A sum of squares for the cluster model in a field on a Möbius ladder of four rungs

Each site has a spin ½ with Pauli matrices X, Y, Z, and a string is a product of these. Enclose the lowest eigenvalue E₀ of
  (a) H = −4X₁Z₂Z₅Z₈ − 4Z₁X₂Z₃Z₆ − 4Z₂X₃Z₄Z₇ − 4Z₃X₄Z₅Z₈ − 4Z₁Z₄X₅Z₆ − 4Z₂Z₅X₆Z₇ − 4Z₃Z₆X₇Z₈ − 4Z₁Z₄Z₇X₈ − 3X₁ − 2X₂ − 3X₃ − 2X₄ − 3X₅ − 2X₆ − 3X₇ − 2X₈
  (b) H = −2X₁Z₂Z₅Z₈ − Z₁X₂Z₃Z₆ − 2Z₂X₃Z₄Z₇ − Z₃X₄Z₅Z₈ − 2Z₁Z₄X₅Z₆ − Z₂Z₅X₆Z₇ − 2Z₃Z₆X₇Z₈ − Z₁Z₄Z₇X₈ − X₁ − X₂ − X₃ − X₄ − X₅ − X₆ − X₇ − X₈

Bounds are rounded outwards (lower ones down, upper ones up). Unless stated otherwise, percentages come from the rounded numbers as printed.

(a) Giving each term its own lowest eigenvalue, E₀ ≥ −52. The aim is to write the energy as a constant plus squares A†A, whose means cannot be negative. H is unchanged by the site permutations (1 3 5 7)(2 4 6 8) and (1 3)(4 8)(5 7). Average the ground state over the group that these generate, and write ≃ between operators that then have equal means. Then H ≃ −16X₁Z₂Z₅Z₈ − 16Z₁X₂Z₃Z₆ − 12X₁ − 8X₂. In A†A, two strings with real coefficients leave a cross term only if they commute, and a relative factor i reverses that. Take
  A₁ = 9 − 8X₁Z₂Z₅Z₈ − 2X₂ − 2X₅ − X₈ − 3iZ₂Z₅X₆Y₇ − 2iZ₁Y₄Z₇X₈ + 3iZ₁Z₄Y₇X₈
    A₁†A₁ = 176 − 144X₁Z₂Z₅Z₈ − 36X₂ − 36X₅ − 18X₈ + 8X₂X₅ + 4X₂X₈ + 12Y₂Z₅X₆Y₇ + 4X₅X₈ + 12Z₂Y₅X₆Y₇ − 18Z₁Z₂Z₄Z₅X₆X₈ − 12X₄X₇ ≃ 176 − 144X₁Z₂Z₅Z₈ − 54X₂ − 36X₁ + 4X₂X₄ + 12Y₁X₂Z₃Y₆ + 12Y₁X₂Y₃Z₆ − 18Z₁Z₂Z₄Z₅X₆X₈
  A₂ = 12 − 2Z₂Z₅X₆Z₇ − 9Z₁Z₄Z₇X₈ + X₂ − 4X₄ − 3X₇ + 4iY₁Z₄Z₇X₈ − 2iZ₁Y₄Z₇X₈
    A₂†A₂ = 275 − 48Z₂Z₅X₆Z₇ − 232Z₁Z₄Z₇X₈ + 24X₂ − 60X₄ − 72X₇ + 36Z₁Z₂Z₄Z₅X₆X₈ + 16Z₂X₄Z₅X₆Z₇ − 18Z₁X₂Z₄Z₇X₈ − 72X₁ − 8X₂X₄ − 6X₂X₇ + 24X₄X₇ − 32Y₁Y₄Z₇X₈ − 24Y₁Z₄Y₇X₈ + 12Z₁Y₄Y₇X₈ − 16X₁X₄ ≃ 275 − 280Z₁X₂Z₃Z₆ − 36X₂ − 144X₁ + 36Z₁Z₂Z₄Z₅X₆X₈ − 2Z₁X₂Z₃X₄Z₆ − 8X₂X₄ + 2X₁X₄ − 20Y₁X₂Z₃Y₆ − 24Y₁X₂Y₃Z₆
Let W = 2A₁†A₁ + A₂†A₂, and compare it with the energy term by term:
operator | coefficient in W | in 18H
X₁Z₂Z₅Z₈ | 2·(−144) = −288 | −288
Z₁X₂Z₃Z₆ | −280 | −288
X₁ | 2·(−36) − 144 = −216 | −216
X₂ | 2·(−54) − 36 = −144 | −144
X₂X₄ | 2·4 − 8 = 0 | 0
Y₁X₂Z₃Y₆ | 2·12 − 20 = 4 | 0
Y₁X₂Y₃Z₆ | 2·12 − 24 = 0 | 0
Z₁Z₂Z₄Z₅X₆X₈ | 2·(−18) + 36 = 0 | 0
Z₁X₂Z₃X₄Z₆ | −2 | 0
X₁X₄ | 2 | 0
1 | 2·176 + 275 = 627 | 0
So 18H ≃ W − 627 − 8Z₁X₂Z₃Z₆ − 4Y₁X₂Z₃Y₆ + 2Z₁X₂Z₃X₄Z₆ − 2X₁X₄. As ⟨W⟩ ≥ 0 and no string's mean exceeds 1 in size, E₀ ≥ (−627 − 8 − 4 − 2 − 2)/18 = −643/18 ≥ −35.7223.

For an upper bound, start from the state with Z₁X₂Z₃Z₆ = Z₁Z₄X₅Z₆ = Z₂X₃Z₄Z₇ = Z₂Z₅X₆Z₇ = Z₁Z₄Z₇X₈ = X₁Z₂Z₅Z₈ = Z₃X₄Z₅Z₈ = Z₃Z₆X₇Z₈ = 1. With c = cos θ and s = sin θ, U = exp(iθG/2) has U†PU = cP + i·sPG if P anticommutes with G. Apply U in turn for
  G = Z₂Z₅X₆Y₇, c₁ = 24/25, s₁ = −7/25
  G = Y₁X₂Z₃Z₆, c₂ = 24/25, s₂ = −7/25
  G = Z₃X₄Y₅Z₈, c₃ = 24/25, s₃ = −7/25
  G = Y₃Z₆X₇Z₈, c₄ = 24/25, s₄ = −7/25
Only products of the fixed strings have nonzero means in the starting state, so ⟨X₁Z₂Z₅Z₈⟩ = c₃ = 24/25, ⟨Z₁X₂Z₃Z₆⟩ = c₂c₄ = 576/625, ⟨Z₂X₃Z₄Z₇⟩ = c₁ = 24/25, ⟨Z₃X₄Z₅Z₈⟩ = c₃c₄ = 576/625, ⟨Z₁Z₄X₅Z₆⟩ = c₂ = 24/25, ⟨Z₂Z₅X₆Z₇⟩ = c₁c₃ = 576/625, ⟨Z₃Z₆X₇Z₈⟩ = c₄ = 24/25, ⟨Z₁Z₄Z₇X₈⟩ = c₁c₂ = 576/625, ⟨X₁⟩ = −s₂ = 7/25, ⟨X₂⟩ = ⟨X₄⟩ = ⟨X₆⟩ = ⟨X₈⟩ = 0, ⟨X₃⟩ = −s₄ = 7/25, ⟨X₅⟩ = −s₃ = 7/25, ⟨X₇⟩ = −s₁ = 7/25. This gives ⟨H⟩ = −4·(24/25) − 4·(576/625) − 4·(24/25) − 4·(576/625) − 4·(24/25) − 4·(576/625) − 4·(24/25) − 4·(576/625) − 3·(7/25) − 3·(7/25) − 3·(7/25) − 3·(7/25) = −33.4656.

Hence −35.7223 ≤ E₀ ≤ −33.4656, a gap of 6.7% of the trial energy's depth below the spectrum's mean (at 0). Numerically (uncertified) E₀ ≈ −34.2627, so the lower bound has 65% of the slack. Of the unrounded lower bound's slack in the ground state, in shares rounded to add up, the squares in turn hold 41%, 25%, and the leftover terms 34%.

(b) Term by term, E₀ ≥ −20. Average as before. Then H ≃ −8X₁Z₂Z₅Z₈ − 4Z₁X₂Z₃Z₆ − 4X₁ − 4X₂. Take
  A₁ = 6 − X₁Z₂Z₅Z₈ − 2Z₃X₄Z₅Z₈ − 3Z₃Z₆X₇Z₈ − 2X₃ − X₈ − 2iY₁Z₄X₅Z₆ + iZ₁Z₄X₅Y₆ + 2iY₁Z₄Z₇X₈
    A₁†A₁ = 64 − 12X₁Z₂Z₅Z₈ − 24Z₃X₄Z₅Z₈ − 36Z₃Z₆X₇Z₈ − 24X₃ − 12X₈ + 4X₁Z₂Z₃X₄ + 6X₁Z₂Z₃Z₅Z₆X₇ + 4X₁Z₂X₃Z₅Z₈ + 12X₄Z₅Z₆X₇ − 6Z₁Z₃Z₄X₅X₆X₇Z₈ + 4X₃X₈ − 4X₁X₆ − 8X₅Z₆Z₇X₈ ≃ 64 − 48X₁Z₂Z₅Z₈ − 24Z₁X₂Z₃Z₆ − 24X₁ − 12X₂ + 8X₁Z₂Z₃X₄ + 6X₁Z₂Z₃Z₅Z₆X₇ + 4X₁Z₂X₃Z₄Z₇ − 6Z₁Z₂X₃X₄X₅Z₆Z₇
  A₂ = 6Z₂X₃Z₄Z₇ − 4Z₂Z₅X₆Z₇ − 2X₅ + 3iZ₁Y₄X₅Z₆ − 6iZ₂X₃Y₄Z₇
    A₂†A₂ = 101 − 48X₃Z₄Z₅X₆ − 24Z₂X₃Z₄X₅Z₇ + 36Z₁Z₂X₃X₄X₅Z₆Z₇ − 72X₄ − 36Z₁Z₂X₃X₅Z₆Z₇ ≃ 101 − 48X₁Z₂Z₃X₄ − 24X₁Z₂X₃Z₄Z₇ + 36Z₁Z₂X₃X₄X₅Z₆Z₇ − 72X₂ − 36X₁Z₂Z₃Z₅Z₆X₇
Let W = 6A₁†A₁ + A₂†A₂:
operator | in W | in 36H
X₁Z₂Z₅Z₈ | 6·(−48) = −288 | −288
Z₁X₂Z₃Z₆ | 6·(−24) = −144 | −144
X₁ | 6·(−24) = −144 | −144
X₂ | 6·(−12) − 72 = −144 | −144
X₁Z₂Z₃X₄ | 6·8 − 48 = 0 | 0
X₁Z₂Z₃Z₅Z₆X₇ | 6·6 − 36 = 0 | 0
X₁Z₂X₃Z₄Z₇ | 6·4 − 24 = 0 | 0
Z₁Z₂X₃X₄X₅Z₆Z₇ | 6·(−6) + 36 = 0 | 0
1 | 6·64 + 101 = 485 | 0
So 36H ≃ W − 485. As ⟨W⟩ ≥ 0, E₀ ≥ −485/36 ≥ −13.4723.

For an upper bound, start from the state with Z₁X₂Z₃Z₆ = Z₁Z₄X₅Z₆ = Z₂X₃Z₄Z₇ = Z₂Z₅X₆Z₇ = Z₁Z₄Z₇X₈ = X₁Z₂Z₅Z₈ = Z₃X₄Z₅Z₈ = Z₃Z₆X₇Z₈ = 1. Apply U in turn for
  G = Z₂Z₅X₆Y₇, c₁ = 24/25, s₁ = −7/25
  G = Y₁X₂Z₃Z₆, c₂ = 24/25, s₂ = −7/25
  G = Z₃X₄Y₅Z₈, c₃ = 24/25, s₃ = −7/25
  G = Y₃Z₆X₇Z₈, c₄ = 24/25, s₄ = −7/25
Then ⟨X₁Z₂Z₅Z₈⟩ = c₃ = 24/25, ⟨Z₁X₂Z₃Z₆⟩ = c₂c₄ = 576/625, ⟨Z₂X₃Z₄Z₇⟩ = c₁ = 24/25, ⟨Z₃X₄Z₅Z₈⟩ = c₃c₄ = 576/625, ⟨Z₁Z₄X₅Z₆⟩ = c₂ = 24/25, ⟨Z₂Z₅X₆Z₇⟩ = c₁c₃ = 576/625, ⟨Z₃Z₆X₇Z₈⟩ = c₄ = 24/25, ⟨Z₁Z₄Z₇X₈⟩ = c₁c₂ = 576/625, ⟨X₁⟩ = −s₂ = 7/25, ⟨X₂⟩ = ⟨X₄⟩ = ⟨X₆⟩ = ⟨X₈⟩ = 0, ⟨X₃⟩ = −s₄ = 7/25, ⟨X₅⟩ = −s₃ = 7/25, ⟨X₇⟩ = −s₁ = 7/25. This gives ⟨H⟩ = −2·(24/25) − 576/625 − 2·(24/25) − 576/625 − 2·(24/25) − 576/625 − 2·(24/25) − 576/625 − 7/25 − 7/25 − 7/25 − 7/25 = −12.4864.

Hence −13.4723 ≤ E₀ ≤ −12.4864, a gap of 7.9% of the trial energy's depth below the spectrum's mean (at 0). Numerically E₀ ≈ −12.9534, so the lower bound has 53% of the slack. The squares hold 54%, 46%.